A spin-7 Bose gas with collision energies 0, 4, 4, 2, 7, 9, 3, 4: bounds for all particle numbers

N bosons of spin f = 7 share one spatial mode, so each has 15 states. With n_F the number of pairs of total spin F = 0, 2, 4, 6, 8, 10, 12, 14,
H = 4 n₂ + 4 n₄ + 2 n₆ + 7 n₈ + 9 n₁₀ + 3 n₁₂ + 4 n₁₄.
Bound the ground-state energy E_N for every N, and the energy per pair e = lim 2E_N/N².

Bounds are rounded outwards (lower ones down, upper ones up), and the certificate's constant and x_F terms down. Gaps and percentages come from the printed numbers, and pair fractions are rounded to sum to 1.

The energy per pair is linear in the fractions x_F of pairs with each F, and any condensate bounds it from above. In one Zeeman state the x_F are squared Clebsch–Gordan coefficients, and the energies are about 4 for |7⟩, 3.519 for |6⟩, 5.471 for |5⟩, 5.518 for |4⟩, 4.545 for |3⟩, 4.591 for |2⟩, 4.569 for |1⟩ and 4.294 for |0⟩. The lowest has x = (0, 0, 0, 0, 0, 0, 13/27, 14/27) and the energy 95/27. Among all superpositions of two Zeeman states, the following have the two lowest interior minima. The state √p |7⟩ + √(1 − p) |−7⟩ has at most 4 p² + 4 (1 − p)² + 6.6415 p(1 − p), which is at most 3.661 at p = 1/2. The state √p |7⟩ + √(1 − p) |4⟩ has at most 4 p² + 5.5179 (1 − p)² + (58/9) p(1 − p), which is at most 3.804 at p = 0.747. A search over all 15 amplitudes finds nothing below the best of these, so e ≤ 3.519, with x ≈ (0, 0, 0, 0, 0, 0, 0.481, 0.519).

For k = 1, …, 14, the rank-k multipole's square, N + 2 Σ R_k(F) n_F with the 6j symbol R_k(F) = 15{7 7 F; 7 7 k}, isn't negative. So G_k = Σ R_k(F) x_F ≥ −1/(N − 1), which tends to 0. Minimizing over the x_F under such conditions bounds e from below. Start from e ≥ 0 at x₀ = 1, and each time impose the violated one that gains most. Only the closest runners-up are named, and bounds come from the unrounded minima.
1. G₇ = (−8398 x₀ + 1121 x₂ + 2297 x₄ − 3027 x₆ + 2193 x₈ − 1531 x₁₀ + 2977 x₁₂ + 169 x₁₄)/8398 is −1 there. Imposing G₇ ≥ 0 gives e ≥ 2.214, at x₀ = 229/875 and x₁₂ = 646/875. In its place, G₁₁ (which was −1.0) would give 2.170, G₁ (which was −1.0) would give 2.133 and G₅ (which was −1.0) would give 1.699.
2. G₃ = (−18564 x₀ − 12867 x₂ − 2549 x₄ + 6405 x₆ + 7890 x₈ + 81 x₁₀ − 8567 x₁₂ + 8281 x₁₄)/18564 is −0.602 there. Imposing G₃ ≥ 0 gives e ≥ 2.674, at x₆ ≈ 0.442, x₁₂ ≈ 0.442 and x₁₄ ≈ 0.116. In its place, G₁₁ (which was −0.26) would give 2.553, G₁₃ (which was −0.26) would give 2.404 and G₉ (which was −0.19) would give 2.378.
3. G₄ ≈ x₀ + 0.5079 x₂ − 0.1959 x₄ − 0.4307 x₆ + 0.0043 x₈ + 0.3929 x₁₀ − 0.1796 x₁₂ + 0.2583 x₁₄ is −0.240 there. Imposing G₄ ≥ 0 gives e ≥ 2.964, at x₀ ≈ 0.0628, x₆ ≈ 0.2083, x₁₂ ≈ 0.3683 and x₁₄ ≈ 0.3606. In its place, G₁₀ (which was −0.13) would give 2.871.
4. G₁₁ ≈ −x₀ + 0.4559 x₂ − 0.2299 x₄ − 0.0426 x₆ + 0.3713 x₈ + 0.1123 x₁₀ + 0.0069 x₁₂ + 5×10⁻⁵ x₁₄ is −0.0691 there. Imposing G₁₁ ≥ 0 gives e ≥ 3.064, at x₀ ≈ 0.033, x₂ ≈ 0.091, x₆ ≈ 0.254, x₁₂ ≈ 0.297 and x₁₄ ≈ 0.325. In its place, G₁₃ (which was −0.0051) would give 2.973.
5. G₁₀ ≈ x₀ − 0.5065 x₂ + 0.3929 x₄ − 0.3331 x₆ + 0.2083 x₈ + 0.2637 x₁₀ + 0.0296 x₁₂ + 0.0003 x₁₄ is −0.089 there. Imposing G₁₀ ≥ 0 gives e ≥ 3.388, at x₀ ≈ 0.067, x₂ ≈ 0.053, x₆ ≈ 0.231, x₈ ≈ 0.136, x₁₂ ≈ 0.290 and x₁₄ ≈ 0.223.
All 14 now hold. As Σ x_F = 1,
4 x₂ + 4 x₄ + 2 x₆ + 7 x₈ + 9 x₁₀ + 3 x₁₂ + 4 x₁₄ ≥ 3.388 + 0.1178 G₇ + 1.058 G₃ + 0.5238 G₄ + 6.381 G₁₁ + 3.645 G₁₀ + 0.8623 x₄ + 3.7454 x₁₀,
so for every N, 3.388 N(N − 1) − 11.7256 N ≤ 2E_N ≤ (95/27) N(N − 1). This certificate is rounded.

Unrounded, the best condensate has, for k ≤ 8, G₁ ≈ 0.64, G₂ ≈ 0.22, G₃ ≈ 0.0091, G₄ ≈ 0.047, G₅ ≈ 0.17, G₆ ≈ 0.22, G₇ ≈ 0.18, G₈ ≈ 0.11. With its energy rounded up to 3.519, the excess of 0.131 over 3.388 comes from the certificate's terms (multiplier times value in the unrounded state), led by 3.645·0.0144 for G₁₀ (40%), 0.5238·0.0474 for G₄ (19%), 6.381·0.00335 for G₁₁ (16%), 0.1178·0.181 for G₇ (16%) and 1.058·0.00910 for G₃ (7%). The other 2% is rounding.

Any q of the bosons have at least the q-particle ground energy, so that energy per pair also bounds e. It can be taken for the plain H, or after subtracting the best multiples of the G_k.
q | levels | e ≥, plain | e ≥, with G_k | gap | time
2 | 8 | 0.000 | 3.388 | 9.9% | 4 ms
3 | 32 | 2.290 | 3.398 | 9.1% | 0.3 s
4 | 126 | 2.290 | 3.419 | 7.6% | 0.8 s
Gaps are shares of 581/120 − 3.519, the gain over the mean pair energy. So 3.419 ≤ e ≤ 3.519, with the lower bound from the row q = 4, whose own certificate isn't printed. With the energy capped at that upper bound, the linear program proves that the optimal condensate has a spin per boson, √(56 G₁), of at most 6.01.

At finite N, the bounds on E_N are:
N | ≥ (same certificate) | ≥ (linear program at this N) | ≤ (diagonalization) | ≤ (condensate)
4 | −3.2 | 10.7 | 13.8 | 21.2
5 | 4.5 | 20.1 | 28.4 | 35.2
6 | 15.6 | 32.2 | 42.6 | 52.8
8 | 47.9 | 64.5 | 86.1 | 98.6